Frustrating spins 1/2 on a 10-site fragment of the triangular lattice

All 10 sites have spin s = 1/2. H = Σ J Sᵢ·Sⱼ over 15 bonds:
J = 1 on 1–3, 2–3, 3–4, 4–5, 4–6, 5–7, 6–7, 7–8, 8–9, 8–10
J = x on 1–2, 3–5, 5–6, 6–8, 9–10
As x rises from 0, bound the first point x* at which the ground state's total spin changes.

Bounds are rounded outwards (lower ones down, upper ones up), and the intercepts and slopes of the states' lines are rounded up. Percentages come from the printed bounds.

Write H = A + xB. For x ≤ 0, Lieb–Mattis applies to the sublattices {1,2,4,7,9,10} and {3,5,6,8}, of spins 6×1/2 = 3 and 4×1/2 = 2, so S = 1. Let E be the lowest energy with S = 1, and F that of the other 5 sectors. Certified diagonalization (<0.1 s) gives, at x = 0:
S | multiplets | energy ≥ | slope ⟨B⟩ ≤
0 | 42 | −4.161 | 0.936
1 | 90 | −4.191 | 1.001
2 | 75 | −3.419 | 0.961
3 | 35 | −2.115 | 1.069
4 | 9 | −0.001 | 1.251
The one sector left out has energy ≥ 2.499.

Split B into solvable pieces, with S(…) summing spins:
  0.5 S₅·S(3,6) ≥ −0.5×(1/2)×(1 + 1) = −0.5; likewise S₆·S(5,8)
  S₁·S₂ ≥ −(1/2)×(1/2 + 1) = −0.75; likewise S₉·S₁₀
  0.5 S₃·S₅ ≥ −0.5×(1/2)×(1/2 + 1) = −0.375; likewise S₆·S₈
Pairs in several pieces get their full J: 2×0.5 = 1 on 3–5, 5–6 (and pairs equivalent by symmetry). So B ≥ −2×0.5 − 2×0.75 − 2×0.375 = −3.25. By Weyl, F ≥ −4.161 − 3.25x while E's state at x = 0 gives E ≤ −4.19 + 1.001x, so x* ≥ 0.029/4.251 ≥ 0.00682.

E and F are concave, so they lie above their chords and below their states' lines ⟨A⟩ + x⟨B⟩. The spin holds while one of E's lines is under F's chords, and has changed once one of F's lines is under E's chords. A coarse scan first finds the spin changed at x = 0.5, so start there.
x = 0.5: E ≥ −3.729 with line −4.138 + 0.819x, and F ≥ −3.734 (S = 0) with line −4.103 + 0.741x.
  −4.19 + 1.001x minus F's chord is −0.029 at 0 and 0.0445 at 0.5, so x* ≥ 0.5×0.029/0.0735 ≥ 0.19.
  −4.103 + 0.741x minus E's chord is 0.088 at 0 and −0.0035 at 0.5, so x* ≤ 0.5×0.088/0.0915 ≤ 0.49.
x = 0.3: E ≥ −3.903 with line −4.176 + 0.913x, and F ≥ −3.893 (S = 0) with line −4.144 + 0.842x.
  [0, 0.3] is safe: at worst, at 0.3, −3.902 < −3.893.
  −4.176 + 0.913x minus F's chord is −0.0091 at 0.3 and 0.0145 at 0.5, so x* ≥ 0.3 + 0.2×0.0091/0.0236 ≥ 0.377.
  −4.103 + 0.741x minus E's chord is 0.0223 at 0.3 and −0.0035 at 0.5, so x* ≤ 0.3 + 0.2×0.0223/0.0258 ≤ 0.473.
x = 0.4: E ≥ −3.814 with line −4.161 + 0.871x, and F ≥ −3.811 (S = 0) with line −4.128 + 0.797x.
  [0.3, 0.4] is safe: at worst, at 0.4, −3.812 < −3.811.
  −4.161 + 0.871x minus F's chord is −0.0016 at 0.4 and 0.0085 at 0.5, so x* ≥ 0.4 + 0.1×0.0016/0.0101 ≥ 0.415.
  −4.103 + 0.741x minus E's chord is 0.0074 at 0.4 and −0.0035 at 0.5, so x* ≤ 0.4 + 0.1×0.0074/0.0109 ≤ 0.468.
x = 0.45: E ≥ −3.771 with line −4.151 + 0.846x, and F ≥ −3.772 (S = 0) with line −4.117 + 0.771x.
  −4.151 + 0.846x minus F's chord is −0.0016 at 0.4 and 0.0017 at 0.45, so x* ≥ 0.4 + 0.05×0.0016/0.0033 ≥ 0.424.
  −4.117 + 0.771x minus E's chord is 0.00095 at 0.45 and −0.0025 at 0.5, so x* ≤ 0.45 + 0.05×0.00095/0.00345 ≤ 0.464.
x = 0.44: E ≥ −3.7791 with line −4.1535 + 0.8511x, and F ≥ −3.779 (S = 0) with line −4.1201 + 0.7756x.
  [0.4, 0.44] is safe: at worst, at 0.44, −3.77901 < −3.77900.
  −4.1535 + 0.8511x minus F's chord is −0.000016 at 0.44 and 0.001495 at 0.45, so x* ≥ 0.44 + 0.01×0.000016/0.001511 ≥ 0.4401.
  −4.1201 + 0.7756x minus E's chord is 0.000264 at 0.44 and −0.00008 at 0.45, so x* ≤ 0.44 + 0.01×0.000264/0.000344 ≤ 0.4477.
x = 0.445: E ≥ −3.7749 with line −4.1523 + 0.8485x, and F ≥ −3.7751 (S = 0) with line −4.1189 + 0.7729x.
  −4.1535 + 0.8511x minus F's chord is −0.000016 at 0.44 and 0.0003395 at 0.445, so x* ≥ 0.44 + 0.005×0.000016/0.0003555 ≥ 0.4402.
  −4.1201 + 0.7756x minus E's chord is 0.000264 at 0.44 and −0.000058 at 0.445, so x* ≤ 0.44 + 0.005×0.000264/0.000322 ≤ 0.4441.
x = 0.442: E ≥ −3.7774 with line −4.153 + 0.85x, and F ≥ −3.7774 (S = 0) with line −4.1196 + 0.7745x.
  −4.1535 + 0.8511x minus F's chord is −0.000016 at 0.44 and 0.0000862 at 0.442, so x* ≥ 0.44 + 0.002×0.000016/0.0001022 ≥ 0.4403.
  −4.1201 + 0.7756x minus E's chord is 0.0001152 at 0.442 and −0.000058 at 0.445, so x* ≤ 0.442 + 0.003×0.0001152/0.0001732 ≤ 0.4440.

So 0.4403 ≤ x* ≤ 0.4440. The width is 0.84% of the lower end, and Weyl's bound reached 1.5% of that end. To first order in x, S = 0 would cross at (−4.161 + 4.191)/(1.001 − 0.936) ≈ 0.462. Classical spins start to cant near 0.423. Further diagonalization finds a ground state with S = 0 at x = 0.445, 0.5, 1, 1.5, 2, 3, 5 and 10.